Order of two Bloch levels at T in an orthorhombic lattice with space group Pnma

A particle in the infinite continuum has H = −∇² + V, with

V = −2.5 C₁ + 2 C₂ + 1.5 C₃
C₁ = cos x cos z
C₂ = sin y sin z
C₃ = sin 2x sin y

The coordinates are the phases bᵢ·r of the cell's reciprocal basis, so ∇² = ∂x² + 1.5∂y² + 2∂z², with energies in units of ħ²b₁²/2m. Reciprocal vectors G = (h, j, l) have integer entries, and |G|² = h² + 1.5j² + 2l².

At Bloch vector k = (0, 1/2, 1/2), sector A is even under (x, y, z) → (−x, −y, −z), and odd under (−x + π, y + π, z + π). Sector B is odd under (−x + π, y + π, z + π) and (−x, −y, −z). Bound their lowest levels, E_A and E_B, and Δ = E_B − E_A.

Bounds are rounded outwards (lower ones down, upper ones up). Percentages, and bounds on Δ for this V, come from the printed numbers.

Term by term V ≥ −(2.5×1 + 2×1 + 1.5×1) = −6, and subdividing the cell proves V ≥ v = −4.28.

Sector A has symmetrized waves of kinetic energy 0.875, 1.875, 1.875, …, of which 16 are needed.

function | kinetic energy t | mean square
f₁ = cos(y/2 + z/2) | 0.875 | 1/2
f₂ = sin x sin(y/2 + z/2) | 1.875 | 1/4
f₃ = cos x cos(y/2 − z/2) | 1.875 | 1/4
f₄ = cos(3y/2 − z/2) | 3.875 | 1/2
f₅ = cos 2x cos(y/2 + z/2) | 4.875 | 1/4
f₆ = sin 2x sin(y/2 − z/2) | 4.875 | 1/4
f₇ = cos x cos(3y/2 + z/2) | 4.875 | 1/4
f₈ = sin x sin(3y/2 − z/2) | 4.875 | 1/4
f₉ = cos(y/2 − 3z/2) | 4.875 | 1/2
f₁₀ = cos x cos(y/2 + 3z/2) | 5.875 | 1/4
f₁₁ = sin 2x sin(3y/2 + z/2) | 7.875 | 1/4
f₁₂ = cos(3y/2 + 3z/2) | 7.875 | 1/2
f₁₃ = cos 2x cos(y/2 − 3z/2) | 8.875 | 1/4
f₁₄ = cos x cos(3y/2 − 3z/2) | 8.875 | 1/4
f₁₅ = sin 3x sin(y/2 + z/2) | 9.875 | 1/4
f₁₆ = sin 3x sin(3y/2 − z/2) | 12.875 | 1/4

C₁f₁ = (1/2) f₃ + (1/2) f₁₀
C₂f₁ = −(1/4) f₁ + (1/4) f₄ + (1/4) f₉ − (1/4) f₁₂
C₃f₁ = (1/2) f₆ + (1/2) f₁₁
Vf₁ = −0.5 f₁ − 1.25 f₃ + 0.5 f₄ + 0.75 f₆ + 0.5 f₉ − 1.25 f₁₀ + 0.75 f₁₁ − 0.5 f₁₂
C₁f₃ = (1/4) f₁ + (1/4) f₅ + (1/4) f₉ + (1/4) f₁₃
C₂f₃ = (1/4) f₃ − (1/4) f₇ − (1/4) f₁₀ + (1/4) f₁₄
C₃f₃ = (1/4) f₂ + (1/4) f₈ + (1/4) f₁₅ + (1/4) f₁₆
Vf₃ = −0.625 f₁ + 0.375 f₂ + 0.5 f₃ − 0.625 f₅ − 0.5 f₇ + 0.375 f₈ − 0.625 f₉ − 0.5 f₁₀ − 0.625 f₁₃ + 0.5 f₁₄ + 0.375 f₁₅ + 0.375 f₁₆

So f₁ has energy θ = 0.875 − 0.5 = 0.375, and squared couplings (after normalization) w₃ = 1.25²/2 = 0.78125, w₄ = 0.5² = 0.25, w₆ = 0.75²/2 = 0.28125, w₉ = 0.5² = 0.25, w₁₀ = 1.25²/2 = 0.78125, w₁₁ = 0.75²/2 = 0.28125 and w₁₂ = 0.5² = 0.25. Orthogonal to f₁ and f₃, H ≥ t + v ≥ 1.875 − 4.28 = −2.405. So E = −2.45 is a lower bound if the Schur complement of H − E on f₁ and f₃ is nonnegative. Each other function lowers that by at most the product of its couplings over t + v − E, which leaves 1/2 × [[a, b], [b, c]], with
a = 2.825 − 0.25/2.045 − 0.53125/3.045 − 0.78125/4.045 − 0.53125/6.045 ≥ 2.247
c = 2.4125 − 0.0703125/0.045 − 0.78125/3.045 − 0.125/4.045 − 0.3203125/7.045 − 0.0703125/8.045 − 0.0703125/11.045 ≥ 0.501
|b| = |−0.625 + 0.3125/3.045 − 0.3125/4.045| ≤ 0.6
As a > 0 and ac ≥ b², E_A ≥ −2.45. From above, f₁ + u f₃ has energy (0.375 − 1.25 u + 1.1875 u²)/(1 + 0.5 u²), and u = 0.54 gives E_A ≤ 0.05.

Sector B starts at t = 0.875, 1.875, 1.875, …, of which 16 are needed.

function | t | mean square
g₁ = sin(y/2 + z/2) | 0.875 | 1/2
g₂ = sin x cos(y/2 + z/2) | 1.875 | 1/4
g₃ = cos x sin(y/2 − z/2) | 1.875 | 1/4
g₄ = sin(3y/2 − z/2) | 3.875 | 1/2
g₅ = cos 2x sin(y/2 + z/2) | 4.875 | 1/4
g₆ = sin 2x cos(y/2 − z/2) | 4.875 | 1/4
g₇ = cos x sin(3y/2 + z/2) | 4.875 | 1/4
g₈ = sin x cos(3y/2 − z/2) | 4.875 | 1/4
g₉ = sin(y/2 − 3z/2) | 4.875 | 1/2
g₁₀ = cos x sin(y/2 + 3z/2) | 5.875 | 1/4
g₁₁ = sin 2x cos(3y/2 + z/2) | 7.875 | 1/4
g₁₂ = sin(3y/2 + 3z/2) | 7.875 | 1/2
g₁₃ = cos 2x sin(y/2 − 3z/2) | 8.875 | 1/4
g₁₄ = cos x sin(3y/2 − 3z/2) | 8.875 | 1/4
g₁₅ = sin 3x cos(y/2 + z/2) | 9.875 | 1/4
g₁₆ = sin 3x cos(3y/2 − z/2) | 12.875 | 1/4

C₁g₁ = (1/2) g₃ + (1/2) g₁₀
C₂g₁ = (1/4) g₁ + (1/4) g₄ − (1/4) g₉ − (1/4) g₁₂
C₃g₁ = (1/2) g₆ − (1/2) g₁₁
Vg₁ = 0.5 g₁ − 1.25 g₃ + 0.5 g₄ + 0.75 g₆ − 0.5 g₉ − 1.25 g₁₀ − 0.75 g₁₁ − 0.5 g₁₂
C₁g₃ = (1/4) g₁ + (1/4) g₅ + (1/4) g₉ + (1/4) g₁₃
C₂g₃ = −(1/4) g₃ − (1/4) g₇ + (1/4) g₁₀ + (1/4) g₁₄
C₃g₃ = (1/4) g₂ − (1/4) g₈ + (1/4) g₁₅ − (1/4) g₁₆
Vg₃ = −0.625 g₁ + 0.375 g₂ − 0.5 g₃ − 0.625 g₅ − 0.5 g₇ − 0.375 g₈ − 0.625 g₉ + 0.5 g₁₀ − 0.625 g₁₃ + 0.5 g₁₄ + 0.375 g₁₅ − 0.375 g₁₆

Here θ = 0.875 + 0.5 = 1.375, and w₃ = 1.25²/2 = 0.78125, w₄ = 0.5² = 0.25, w₆ = 0.75²/2 = 0.28125, w₉ = 0.5² = 0.25, w₁₀ = 1.25²/2 = 0.78125, w₁₁ = 0.75²/2 = 0.28125 and w₁₂ = 0.5² = 0.25. Keeping g₁ and g₃, with E = −2.46 below 1.875 − 4.28:
a = 3.835 − 0.25/2.055 − 0.53125/3.055 − 0.78125/4.055 − 0.53125/6.055 ≥ 3.259
c = 1.9175 − 0.0703125/0.055 − 0.78125/3.055 − 0.125/4.055 − 0.3203125/7.055 − 0.0703125/8.055 − 0.0703125/11.055 ≥ 0.292
|b| = |−0.625 − 0.3125/3.055 + 0.3125/4.055| ≤ 0.651
As a > 0 and ac ≥ b², E_B ≥ −2.46. From above, g₁ + u g₃ has energy (1.375 − 1.25 u + 0.6875 u²)/(1 + 0.5 u²), and u = 1.4 gives E_B ≤ 0.50.

So far −2.51 ≤ Δ ≤ 2.95, which leaves the order open. Now let P project on a sector's n functions of least kinetic energy, listed above or not. Ritz's upper bound ignores the rest. Schur's lower bound keeps the couplings to them, but lowers V to −4.28 among them. Aronszajn's lowers W = V + 4.28 ≥ 0 to WP(PWP)⁻¹PW, and also bounds the second level, which Temple's inequality needs.

sector | n | Ritz (upper) | Schur | Aronszajn | Temple | (upper − best lower)/splitting | time
A | 1 | 0.38 | −2.72 | −2.48 | no bound | 915% | 4 ms
A | 3 | 0.04 | −1.05 | −0.88 | no bound | 294% | 3 ms
A | 9 | −0.12 | −0.75 | −0.63 | −1.45 | 163% | 4 ms
A | 21 | −0.383 | −0.401 | −0.400 | −0.465 | 5.4% | 6 ms
A | 48 | −0.39549 | −0.39621 | −0.39618 | −0.40130 | 0.22% | 10 ms
A | 115 | −0.3960681 | −0.3960751 | −0.3960749 | −0.3961686 | 0.0022% | 30 ms
A | 255 | −0.39607429 | −0.39607430 | −0.39607430 | −0.39607437 | 3.2×10⁻⁶% | 0.1 s
B | 1 | 1.38 | −2.64 | −2.45 | no bound | 1226% | 4 ms
B | 3 | 0.42 | −1.02 | −0.74 | no bound | 371% | 4 ms
B | 9 | 0.06 | −0.20 | −0.17 | −1.92 | 74% | 5 ms
B | 21 | −0.060 | −0.094 | −0.091 | −0.333 | 9.9% | 14 ms
B | 48 | −0.0823 | −0.0840 | −0.0839 | −0.1067 | 0.51% | 11 ms
B | 115 | −0.0836137 | −0.0836229 | −0.0836227 | −0.0838778 | 0.0029% | 30 ms
B | 255 | −0.08362180 | −0.08362181 | −0.08362181 | −0.08362204 | 3.2×10⁻⁶% | 0.1 s

Hence 0.31245248 ≤ Δ ≤ 0.31245250, and A is lower. Among all the levels at this k (uncertified), E_A is shared by bands 1 and 2 and E_B is shared by bands 3 and 4.

First-order perturbation theory gives Δ = 1. Second order gives 0.375 − 0.78125/1 − 0.25/3 − 0.53125/4 − 0.78125/5 − 0.53125/7 ≈ −0.855 for A, which is provably too low, by about 147% of |Δ|. For B it gives 1.375 − 0.78125/1 − 0.25/3 − 0.53125/4 − 0.78125/5 − 0.53125/7 ≈ 0.145, which is provably too high, by about 73% of |Δ|.

By Hellmann–Feynman, ⟨C⟩ is a level's slope in that term's amplitude. The means in the converged states are uncertified, and the last column is proved.

term | mean in f₁ | in state A | in g₁ | in state B | Δ without the term
C₁ | 0 | 0.35 | 0 | 0.47 | [0.595, 0.596]
C₂ | −1/4 | −0.33 | 1/4 | −0.21 | [−0.000001, 0.000001]
C₃ | 0 | −0.19 | 0 | −0.26 | [0.376, 0.377]